Ground state of 20 particles with the Yukawa repulsion exp(−2r)/r on a sphere under gravity

20 identical classical particles lie on the sphere ρ² + z² = 1, each with the energy U = (1 + z) (ρ is the distance from the z axis). Each of the 190 pairs adds v = exp(−2r)/r, with r the straight-line distance. Enclose the lowest energy E₀ over all configurations.

Bounds are rounded outwards (lower ones down, upper ones up). Gaps come from the printed bounds, and shares of the gap are rounded so that they add up.

The tangent in r² at r = 1.45 gives v ≥ 0.11194 − 0.035195r² (rounded outwards). All points lie in a ball of squared radius 1, so Σ_pairs r² ≤ 400, while U ≥ 0, and E₀ ≥ 7.1.

The best of 600 numerical descents (point group Cs), with its particles grouped by place on the meridian, and with distances and energies from the unrounded positions:
particles | ρ | z | azimuths φ (°) | nearest r | ΣU | Σv within
1 | 0.615 | 0.788 | 222 | 0.856 | 1.79 | 0
3 | 0.74 to 0.76 | 0.65 to 0.68 | 42 129 315 | 0.86 to 0.89 | 5.01 | 0.29
5 | 0.99 to 1 | 0.02 to 0.12 | 0 84 173 222 271 | 0.74 to 0.76 | 5.45 | 0.67
3 | 0.96 to 0.98 | −0.29 to −0.18 | 42 130 314 | 0.71 to 0.74 | 2.35 | 0.11
4 | 0.8 to 0.83 | −0.6 to −0.56 | 86 193 251 358 | 0.67 to 0.7 | 1.67 | 0.51
2 | 0.634 | −0.773 | 141 303 | 0.68 | 0.45 | 0.07
2 | 0.29 to 0.38 | −0.96 to −0.93 | 42 222 | 0.67 | 0.12 | 0.39
Pairs between rows add 15.97. The total, verified and rounded up, gives E₀ ≤ 34.85.

Let K(x, x′) = Σ_m K_m(s, s′) cos m(φ − φ′), s being the place on the meridian. If each K_m is a positive semidefinite form in a few functions of s, then Σ_ij K, with i = j included, is a sum of squares. Subtracting it and sharing the one-body terms among the pairs gives E₀ ≥ 190 min [v − 2K(x, x′) + W(x) + W(x′)] with W = [U − K(x, x)]/19. With functions adapted to the trial configuration above, a semidefinite program picks K at sampled positions, and the minimum is then bounded rigorously on small cells that cover all positions. Its dual, the relaxed optimum, is a pair distribution that no configuration need have. The table gives its (uncertified) particle count and mean z in zones cut midway between the rows above. Gaps are relative to 20a|v′(a)| = 15.9, with a = 0.724 the median nearest distance.
functions for m = 0, 1, … | relaxed optimum | lower bound | gap | seconds
4 3 1 | 0.45 at 0.88, 3.44 at 0.43, 1.41 at 0.3, 0.2 at −0.3, 11.91 at −0.58, 2.37 at −0.75, 0.22 at −0.94 | 27.19 | 48% | 5.4
6 4 3 1 1 | 0.06 at 0.89, 5.22 at 0.48, 1.27 at 0.22, 1.23 at −0.36, 10.2 at −0.53, 0.13 at −0.77, 1.89 at −0.97 | 31.46 | 21% | 6.0
8 6 5 4 3 1 1 | 1.04 at 0.93, 2.87 at 0.55, 3.52 at 0.21, 5.29 at −0.29, 2.72 at −0.52, 2.62 at −0.8, 1.94 at −0.92 | 34.33 | 3.3% | 5.7
11 9 7 6 6 5 4 2 1 1 | 1.39 at 0.86, 2.51 at 0.58, 4.59 at 0.15, 3.59 at −0.24, 3.8 at −0.56, 2.05 at −0.78, 2.07 at −0.93 | 34.69 | 1.0% | 6.9
13 12 11 10 9 8 7 6 5 4 3 1 1 | 1.49 at 0.85, 2.5 at 0.56, 4.47 at 0.15, 3.78 at −0.24, 3.47 at −0.56, 2.29 at −0.77, 2 at −0.93 | 34.71 | 0.88% | 11

A harmonic costs nothing on a thin ring where its own sum vanishes. On the trial's largest row, the unrounded angles give Σ_ij cos m(φ − φ′) = 0.69, 0.82, 0.26, 8.3, 3.55, 1.61, 4.22, 20.53, 0.36, 0.37, 0.24, 3.9 for m = 1 to 12. Of the best kernel's gap of 0.14 (with shares from unrounded values), 32% is the trial's Σ_ij K, led by m = 6 (9%), m = 3 (7%), m = 1 (4%) and m = 5 (3%). Passing from sampled positions to whole cells loses 19%, and the rest is pairs above the minimum.

The number n of particles with z > cos(21π/32) ≈ −0.471 is 12 in the trial and 12.81 in the best kernel's relaxed optimum. Adding up the table's zones by their means would give 12.24, but the cut runs through a zone. Once n is fixed, pairs with two, one or no particles there can have separate minima. For n = 12 a new kernel gives 66 × 0.18268 + 96 × 0.18264 + 28 × 0.18262 ≥ 34.70. One more kernel is made for n = 0 to 11 together and one for n = 13 to 20 together (22 s in all), and each n takes the best bound from any kernel, the earlier ones included. That is 34.71 for every n. No value of n is ruled out. In all, 34.71 ≤ E₀ ≤ 34.85, a gap of 0.88% against the tangent's 175%.